Bazley's bounds for two anyons with statistics parameter 1/3 in a trap, with van der Waals repulsion

Two anyons in a plane gain the phase exp(iπα), α = 1/3, on exchange, and their wavefunction vanishes at contact. They have H = ½(p₁² + p₂² + r₁² + r₂²) + V in oscillator units, with V = 500/r⁶ at distance r. E is the second level with relative angular momentum −2 + α and an unexcited centre of mass.

Bounds are rounded outwards (lower ones down, upper ones up). Gaps come from the printed numbers.

Write the state as f(r) times the free r^(5/3) exp(−r²/4). On f, H = 11/3 + K + V, and means ⟨…⟩ have the weight r^(13/3) exp(−r²/2). Here Krᵏ = k rᵏ − k(k + 10/3) rᵏ⁻², so Kr² = −32/3 + 2r². ⟨Krᵏ⟩ = 0 gives ⟨r²⟩ = 16/3, ⟨r⁴⟩ = 352/9, ⟨r⁶⟩ = 9856/27, ⟨r⁸⟩ = 335104/81 and ⟨r¹⁰⟩ = 13404160/243.

K has eigenfunctions f₀ = 1 and f₁ = 1 − (3/16)r², at 0 and 2, and ⟨f₁²⟩ = ⟨1 − (3/8)r² + (9/256)r⁴⟩ = 1 − 2 + 11/8 = 3/8. If P projects on the first n, Schwarz's inequality gives Bazley's V ≥ P(PV⁻¹P)⁻¹P. K plus this smaller operator is an n × n matrix with all other levels untouched, so its levels are lower bounds. V⁻¹ = r⁶/500 needs
⟨f₀|r⁶|f₀⟩ = ⟨r⁶⟩ = 9856/27
⟨f₀|r⁶|f₁⟩ = ⟨r⁶ − (3/16)r⁸⟩ = 9856/27 − 20944/27 = −1232/3
⟨f₁|r⁶|f₁⟩ = ⟨r⁶ − (3/8)r⁸ + (9/256)r¹⁰⟩ = 9856/27 − 41888/27 + 52360/27 = 6776/9.
Normalized, V⁻¹ ≈ [[0.7301, −1.341], [−1.341, 4.015]], which is inverted before rounding.
For n = 2, inverting and adding K gives [[3.545, 1.184], [1.184, 2.645]], with second eigenvalue 3.095 + √(0.45² + 1.184²) ≈ 4.362. Merging all its eigenvalues, 1.828 and 4.362, with the untouched 4, 6, … leaves E − 11/3 ≥ 4.000.

Against the weight's r^(13/3), ⟨r⁻⁶⟩ diverges, so first-order theory gives no upper bound. Here are the bounds on E − 11/3, with gaps relative to V's shift of this level, about 2.42.
n | lower | below the final upper bound
2 | 4.000 | 17%
3 | 4.025 | 16%
4 | 4.122 | 12%
8 | 4.405 | 0.50%
16 | 4.4152 | 0.083%
32 | 4.417138 | 0.0027%
Inner projections and Rayleigh–Ritz on 24 powers of r, odd ones included and the trial ones starting at r (0.27 s), give 4.4171988 ≤ E − 11/3 ≤ 4.4172031. Altogether 8.0838654 ≤ E ≤ 8.0838698.